TM gap above band 7 of a hexagonal photonic crystal of round rods, with plane group p3

Light in the plane of an infinite crystal obeys −∇²E = (2πν)² εE, for the field perpendicular to the plane, where ν is 1 over the vacuum wavelength. The cell is spanned by two unit vectors 120° apart. With centres in fractional coordinates, ε = 9 in discs of radius 0.04 centred at (0, 0.8), (0.2, 0.2) and (0.8, 0); ε = 9 in a disc of radius 0.06 centred at (1/3, 2/3); and ε = 1 elsewhere. Bound max ν₇(k) and min ν₈(k) over the Brillouin zone.

Bounds, including that on |k|, are rounded outwards (lower ones down, upper ones up). So are the percentages that bound gap/midgap, which come from the printed bounds on ν.

Wave vectors are listed in the reciprocal basis, so exp(2πi G·r) is periodic for integers G = (h, j), and |G|² = (4/3)[h² + hj + j²]. The discs fill f = 3×π×0.04²/(√3/2) ≈ 0.01741 and π×0.06²/(√3/2) ≈ 0.01306 of the cell. So ε has mean 1.244 and Fourier coefficients 8 × Σ f F S, where F = 2J₁(x)/x at x = 2π|G| × radius, and S is the mean of exp(−2πi G·r) over the centres. These are the first few, with each entry calculated from unrounded values:

G | G² | x | F | S | coefficient
(1, 0) | 4/3 | 0.29, 0.44 | 0.990, 0.976 | 0.539, −0.5 − 0.866i | 0.023 − 0.088i
(1, 1) | 4 | 0.50, 0.75 | 0.969, 0.931 | −0.064 + 0.438i, 1 | 0.089 + 0.059i
(2, 0) | 16/3 | 0.58, 0.87 | 0.958, 0.908 | −0.206, −0.5 + 0.866i | −0.075 + 0.082i
(1, 2) | 28/3 | 0.77, 1.15 | 0.928, 0.843 | −0.436 + 0.709i, −0.5 + 0.866i | −0.100 + 0.168i
(2, 1) | 28/3 | 0.77, 1.15 | 0.928, 0.843 | −0.436 + 0.709i, −0.5 − 0.866i | −0.100 + 0.015i
(3, 0) | 12 | 0.87, 1.31 | 0.908, 0.801 | −0.206, 1 | 0.058
(2, 2) | 16 | 1.01, 1.51 | 0.879, 0.741 | −0.436 + 0.709i, 1 | 0.024 + 0.087i

Write [g] for a function's matrix in the kept plane waves. Ritz's method, with [ε], gives upper bounds. By Cauchy–Schwarz, multiplication by a positive g is at least the operator that is [1/g]⁻¹ on those waves and 0 on the rest. Apply that to g = c − ε, with a constant c > 9. The omitted waves then decouple and see ε = c. So replacing [ε] by c − [1/g]⁻¹ gives lower bounds, so long as each omitted wave has |k + G|² ≥ cν².

Symmetry and time reversal leave 1/6 of the zone, a triangle with corners Γ = (0, 0), K′ = (2/3, −1/3) and K = (1/3, 1/3). There |k| ≤ 0.6667, so c = (least omitted |G| − 0.6667)²/1.68², rounded down, serves up to ν = 1.68. Where a coarse search puts the edges:

waves | next G² | c | ν₇ at K′ | ν₈ at M = (1/2, 0) | time
13 | 16/3 | 0.956 | ≤ 1.516, no lower bound | ≤ 1.501, no lower bound | 2 ms
43 | 52/3 | 4.33 | ≤ 1.395, no lower bound | ≤ 1.494, no lower bound | 4 ms
121 | 48 | 13.8 | [1.283, 1.351] | [1.438, 1.486] | 40 ms
349 | 388/3 | 40.6 | [1.3298, 1.3368] | [1.4745, 1.4786] | 0.6 s

With 349 waves, the symmetry points and corners have:

k | vacuum ν² | ν₇ | ν₈
Γ | 0, 4/3 (×6), 4 (×6) | [1.144, 1.146] | [1.571, 1.575]
M = (1/2, 0) | 1/3 (×2), 1 (×2), 7/3 (×4) | [1.327, 1.334] | [1.474, 1.479]
K′ | 4/9 (×3), 16/9 (×3), 28/9 (×6) | [1.329, 1.337] | [1.477, 1.484]

The quadratic form is convex in k. So on a triangle, the top Ritz value in the centre's seven lowest states is greatest at a corner, and bounds ν₇ from above. Five triangles give ν₇ ≤ 1.396:

corners | its ν there
Γ, (1/3, −1/6), (1/6, 1/6) | 1.163, 1.306, 1.308
(1/6, 1/6), (1/3, −1/6), (1/3, 1/12) | 1.297, 1.299, 1.336
(1/6, 1/6), (1/3, 1/12), K | 1.321, 1.332, 1.372
(1/3, −1/6), (1/2, 0), K | 1.325, 1.352, 1.396
(1/3, −1/6), K′, (1/2, 0) | 1.342, 1.373, 1.363

For ν₈, take the lower-bound form, replace it by its tangent in k at the centre, and add a large penalty, of rank seven, on its own seven lowest states there. The least eigenvalue is then at most ν₈², and concave in k, so it's least at a corner. Five triangles give ν₈ ≥ 1.384:

corners | its ν there
Γ, (1/3, −1/6), (1/6, 1/6) | 1.551, 1.489, 1.483
(1/6, 1/6), (1/3, −1/6), (1/3, 1/12) | 1.496, 1.487, 1.471
(1/6, 1/6), (1/3, 1/12), K | 1.483, 1.471, 1.431
(1/3, −1/6), (1/2, 0), K | 1.425, 1.467, 1.384
(1/3, −1/6), K′, (1/2, 0) | 1.455, 1.447, 1.428

Now bisect the worst cell repeatedly, each half keeping its parent's bound if that is better.

triangles | max ν₇ ≤ | min ν₈ ≥ | gap/midgap ≥ | time
1 + 1 | 1.475 | 1.302 | not proved | 0.3 s
5 + 5 | 1.396 | 1.384 | not proved | 1.7 s
20 + 20 | 1.345 | 1.462 | 8.3% | 6.1 s
80 + 80 | 1.338 | 1.473 | 9.6% | 26 s
240 + 240 | 1.337 | 1.474 | 9.7% | 72 s

So 1.337 < ν < 1.474 has no TM mode. Conversely ν₇ ≥ 1.3298 at K′ and ν₈ ≤ 1.4786 at M = (1/2, 0), which encloses both edges and limits the ratio to 10.6%. Before rounding, the cutoff's uncertainty in those two levels makes up nearly all of the enclosures' combined width. Those two Ritz states hold 40% and 12% of their electric energy where ε = 9.

TE modes fill this gap: band 7 runs from below 1.148 at Γ to above 1.658 at K′.

With 151 waves and other sizes:

radius | max ν₇ | min ν₈
0.025, 0.045 | [1.340, 1.484] | [1.478, 1.619]
0.035, 0.055 | [1.286, 1.389] | [1.429, 1.529]
0.045, 0.065 | [1.250, 1.314] | [1.368, 1.463]
0.055, 0.075 | [1.224, 1.267] | [1.295, 1.396]